How much do the electrons of Au¹¹⁺ repel?

The gold ion Au¹¹⁺ has 68 electrons and a fixed nucleus, with H = Σᵢ(−½∇ᵢ² − 79/rᵢ) + W (continuum, nonrelativistic, atomic units), where W sums 1/rᵢⱼ over 2278 pairs. Bound ⟨W⟩ and ⟨Σ1/rᵢ⟩ in an exact ground state, of energy E.

Bounds are rounded outwards (lower ones down, upper ones up). The gap and percentages come from the printed numbers.

The Hartree–Fock determinant [Xe] 4f¹⁴ ¹S gives E ≤ −17832. So for any number t, a lower bound L on H + tW gives, in the ground state, t⟨W⟩ ≥ L − E ≥ L + 17832. Smearing the 68 electrons to Gaussians of width s lowers their repulsion, and their difference from a screening charge (charges q shaped like exp(−r²/a²)) has a positive Coulomb energy. Dropping that square gives Onsager's inequality W ≥ Σᵢu(rᵢ) − D, with u(r) = maxₛ[Σq erf(r/√(a² + s²))/r − 1/(√(2π)s)] and D = ΣΣqq′/√(π(a² + a′²)). That leaves independent electrons, whose lowest levels we add up. At t = 0, (q, a) = (3.5, 0.026), (13.7, 0.094), (28.1, 0.28), (22.3, 0.62) gives D ≤ 6580.72 (the unrounded sum of self-energies near 188, 797, 1125, 320 and cross terms near 555, 395, 142, 1471, 550, 1039). At a few radii, with one term for each Gaussian and the smeared electron's self-energy last, adding the terms as rounded:

r | best s | u(r) | screened charge 79 − ru
0.01 | 0.014 | 129 + 162 + 113 + 41 − 28 = 417 | 74.8
0.03 | 0.018 | 96 + 156 + 113 + 41 − 22 = 384 | 67.5
0.1 | 0.038 | 34.9 + 114.7 + 107.7 + 40.2 − 10.5 = 287.0 | 50.3
0.3 | 0.090 | 11.7 + 45.6 + 79.7 + 37.3 − 4.4 = 169.9 | 28.0
1 | 0.33 | 3.50 + 13.70 + 28.07 + 21.32 − 1.21 = 65.38 | 13.6
3 | 1.3 | 1.17 + 4.56 + 9.35 + 7.41 − 0.31 = 22.18 | 12.5

Lower bounds on the filled levels of −½∇² − 79/r + u are 1s² −2719.23, 2s² −464.58, 2p⁶ −448.59, 3s² −116.20, 3p⁶ −108.32, 3d¹⁰ −93.19, 4s² −31.42, 4p⁶ −27.93, 4d¹⁰ −21.38, 4f¹⁴ −12.50, 5s² −10.88, 5p⁶ −9.62, so E ≥ −11572.08 − 6580.72 ≥ −18153. That gap, 321 or 1.8% of the upper bound's size, gets divided by t, so t can't be small, while a large t distorts the atom.

The ground state's kinetic energy is |E| (virial theorem), so rescaling it gives the sharper 2|E| − t⟨W⟩ ≤ 2√(|E||L|). As |E| − √(|E||L|) grows with |E| here, 17832 may stand for |E|. The table shows both versions.

t | L | ⟨W⟩, plain | ⟨W⟩, rescaled
−1 | −25963 | ≤ 8131 | ≤ 7370
−0.95 | −25499 | ≤ 8071 | ≤ 7351
−0.7 | −23289 | ≤ 7796 | ≤ 7277
−0.5 | −21659 | ≤ 7654 | ≤ 7283
−0.3 | −20156 | ≤ 7747 | ≤ 7510
−0.2 | −19453 | ≤ 8105 | ≤ 7929
−0.1 | −18785 | ≤ 9530 | ≤ 9406
0.07 | −17733 | ≥ 1414 | ≥ 1416
0.15 | −17278 | ≥ 3693 | ≥ 3722
0.2 | −17011 | ≥ 4105 | ≥ 4153
0.3 | −16526 | ≥ 4353 | ≥ 4436
0.5 | −15725 | ≥ 4214 | ≥ 4346
0.7 | −15066 | ≥ 3951 | ≥ 4117

At t = −0.7, with u and D multiplied by 0.3, (q, a) = (3, 0.023), (11.2, 0.076), (33.9, 0.2), (19.9, 0.4) gives 0.3D ≤ 2711.93 (the unrounded sum of self-energies near 46.8, 198, 688, 118 and cross terms near 143, 171, 50.4, 601, 185, 511) and, per electron, the lower bounds 1s² −2975.29, 2s² −664.54, 2p⁶ −658.79, 3s² −261.67, 3p⁶ −258.36, 3d¹⁰ −252.14, 4s² −134.64, 4p⁶ −132.78, 4d¹⁰ −129.29, 4f¹⁴ −124.50, 5s² −81.75, 5p⁶ −80.71, so H + tW ≥ −20576.92 − 2711.93 ≥ −23289. Hence ⟨W⟩ ≤ 2(17832 − √(17832 × 23289))/(−0.7) ≤ 7277.

At t = 0.3, with u and D multiplied by 1.3, (q, a) = (4.4, 0.031), (15.2, 0.11), (25.8, 0.35), (16.3, 1.1) gives 1.3D ≤ 6383.90 (the unrounded sum of self-energies near 324, 1089, 986, 125 and cross terms near 858, 474, 95.6, 1568, 329, 534) and, per electron, the lower bounds 1s² −2659.03, 2s² −422.69, 2p⁶ −402.96, 3s² −92.68, 3p⁶ −83.67, 3d¹⁰ −66.45, 4s² −17.75, 4p⁶ −14.22, 4d¹⁰ −7.83, 5s² −1.74, 5p⁶ −0.77, 4f¹⁴ −0.09, so H + tW ≥ −10141.56 − 6383.90 ≥ −16526. Hence ⟨W⟩ ≥ 2(17832 − √(17832 × 16526))/0.3 ≥ 4436.

So 4436 ≤ ⟨W⟩ ≤ 7277, around the determinant's 6318. The width is 45% of that value and 8.9 times the energy gap, and rescaling removed 14% of the plain interval. The virial theorem also gives 79⟨Σ1/rᵢ⟩ = ⟨W⟩ + 2|E|, so ⟨Σ1/rᵢ⟩ is between (4436 + 35664)/79 ≥ 507 and (7277 + 36306)/79 ≤ 552. The determinant has 2 × 78.5 + 2 × 18.5 + 6 × 18.5 + 2 × 7.2 + 6 × 7.1 + 10 × 7.0 + 2 × 3.1 + 6 × 3.0 + 10 × 2.9 + 14 × 2.5 + 2 × 1.4 + 6 × 1.3 ≈ 531, subshell by subshell. The ratio of repulsion to nuclear attraction, ⟨W⟩/(⟨W⟩ + 2|E|), lies between 0.108 and 0.170.